Diamagnetism and the Landau bound combined

(a) A particle in the plane has H = Π² + V, where Π = p − A and ħ = 2m = 1. The field curl A is B = 6, and V = r²/2 + 3r. Enclose its lowest energy E₀ over all angular momenta.
(b) As in (a), with V = r² + 3r.
(c) As in (a), with V = 2r² + 3r.

Bounds are rounded outwards (lower ones down, upper ones up). Gaps and percentages come from the rounded numbers as printed.

(a) As [Π₁, Π₂] = iB, Π² − B is a square. By the diamagnetic inequality also Π² ≥ div W − W² for any radial field W, with div W = W′ + W/r. Mixing them in shares θ and 1 − θ gives H ≥ U = V + θB + (1 − θ)(div W − W²).

θ = 1 has U = r²/2 + 3r + 6, and so E₀ ≥ 6.

θ = 0 with W = r/2 + 1/2 has
  U = r²/2 + 3r + (−r²/4 − r/2 + 3/4 + 1/(2r)) = r²/4 + 5r/2 + 3/4 + 1/(2r)
  r(U − 3) = r³/4 + 5r²/2 − 9r/4 + 1/2 = (r − 1/2)²(r/4 + 39/32) + (49/32)(r − 5/14)² ≥ 0
so E₀ ≥ 3.

θ = 9/10 with W = 2r + 2 has
  U = r²/2 + 3r + (9/10)·6 + (1/10)(−4r² − 8r + 2/r) = r²/10 + 11r/5 + 27/5 + 1/(5r)
  r(U − 101/15) = r³/10 + 11r²/5 − 4r/3 + 1/5 = (r − 1/3)²(r/10 + 47/120) + (15/8)(r − 13/45)² ≥ 0
so E₀ ≥ 101/15 > 6.73.

Upper bound. Take A azimuthal, of size 3r. Radial states see the potential 19r²/2 + 3r. The state ψ = e^(−a²r²/2) has ⟨rⁿ⁺²⟩/⟨rⁿ⟩ = (n + 2)/(2a²) and ⟨r⟩ = √π/(2a), and kinetic energy a². So ⟨H⟩ = a² + 19/(2a²) + 3√π/(2a), which has a minimum near a = 1.86, and a = 9/5 gives E₀ ≤ 81/25 + 475/162 + 5√π/6 < 7.65.

So 6.73 ≤ E₀ ≤ 7.65, a gap of 15% of ⟨Π²⟩ (6.06). Numerically (uncertified) E₀ ≈ 7.634. On the same scale the lower bounds 6.00, 3.00 and 6.73 miss it by 27%, 76% and 15%, and the upper by 0.26%.

(b) θ = 1 has U = r² + 3r + 6, and so E₀ ≥ 6.

θ = 0 with W = r + 1/2 has
  U = r² + 3r + (−r² − r + 7/4 + 1/(2r)) = 2r + 7/4 + 1/(2r)
  r(U − 15/4) = 2r² − 2r + 1/2 = 2(r − 1/2)² ≥ 0
so E₀ ≥ 15/4 = 3.75.

θ = 9/10 with W = 3r + 1 has
  U = r² + 3r + (9/10)·6 + (1/10)(−9r² − 6r + 5 + 1/r) = r²/10 + 12r/5 + 59/10 + 1/(10r)
  r(U − 55/8) = r³/10 + 12r²/5 − 39r/40 + 1/10 = (1521/640)(r − 8/39)² + r³/10 + 3r²/128 ≥ 0
so E₀ ≥ 55/8 = 6.875.

Upper bound. Take A azimuthal, of size 3r. Radial states see the potential 10r² + 3r. The state ψ = e^(−a²r²/2) has ⟨rⁿ⁺²⟩/⟨rⁿ⟩ = (n + 2)/(2a²) and ⟨r⟩ = √π/(2a), and kinetic energy a². So ⟨H⟩ = a² + 10/a² + 3√π/(2a), which has a minimum near a = 1.88, and a = 9/5 gives E₀ ≤ 81/25 + 250/81 + 5√π/6 < 7.804.

So 6.875 ≤ E₀ ≤ 7.804, a gap of 15% of ⟨Π²⟩ (6.08). Numerically (uncertified) E₀ ≈ 7.7765. On the same scale the lower bounds 6.000, 3.750 and 6.875 miss it by 29%, 66% and 15%, and the upper by 0.45%.

(c) θ = 1 has U = 2r² + 3r + 6, and so E₀ ≥ 6.

θ = 0 with W = 4r/3 + 1/3 has
  U = 2r² + 3r + (−16r²/9 − 8r/9 + 23/9 + 1/(3r)) = 2r²/9 + 19r/9 + 23/9 + 1/(3r)
  r(U − 25/6) = 2r³/9 + 19r²/9 − 29r/18 + 1/3 = (841/432)(r − 12/29)² + 2r³/9 + 71r²/432 ≥ 0
so E₀ ≥ 25/6 > 4.16.

θ = 9/10 with W = 4r + 1 has
  U = 2r² + 3r + (9/10)·6 + (1/10)(−16r² − 8r + 7 + 1/r) = 2r²/5 + 11r/5 + 61/10 + 1/(10r)
  r(U − 7) = 2r³/5 + 11r²/5 − 9r/10 + 1/10 = (81/40)(r − 2/9)² + 2r³/5 + 7r²/40 ≥ 0
so E₀ ≥ 7.

Upper bound. Take A azimuthal, of size 3r. Radial states see the potential 11r² + 3r. The state ψ = e^(−a²r²/2) has ⟨rⁿ⁺²⟩/⟨rⁿ⟩ = (n + 2)/(2a²) and ⟨r⟩ = √π/(2a), and kinetic energy a². So ⟨H⟩ = a² + 11/a² + 3√π/(2a), which has a minimum near a = 1.92, and a = 2 gives E₀ ≤ 4 + 11/4 + 3√π/4 = 27/4 + 3√π/4 < 8.08.

So 7.00 ≤ E₀ ≤ 8.08, a gap of 18% of ⟨Π²⟩ (6.13). Numerically (uncertified) E₀ ≈ 8.054. On the same scale the lower bounds 6.00, 4.16 and 7.00 miss it by 34%, 64% and 17%, and the upper by 0.42%.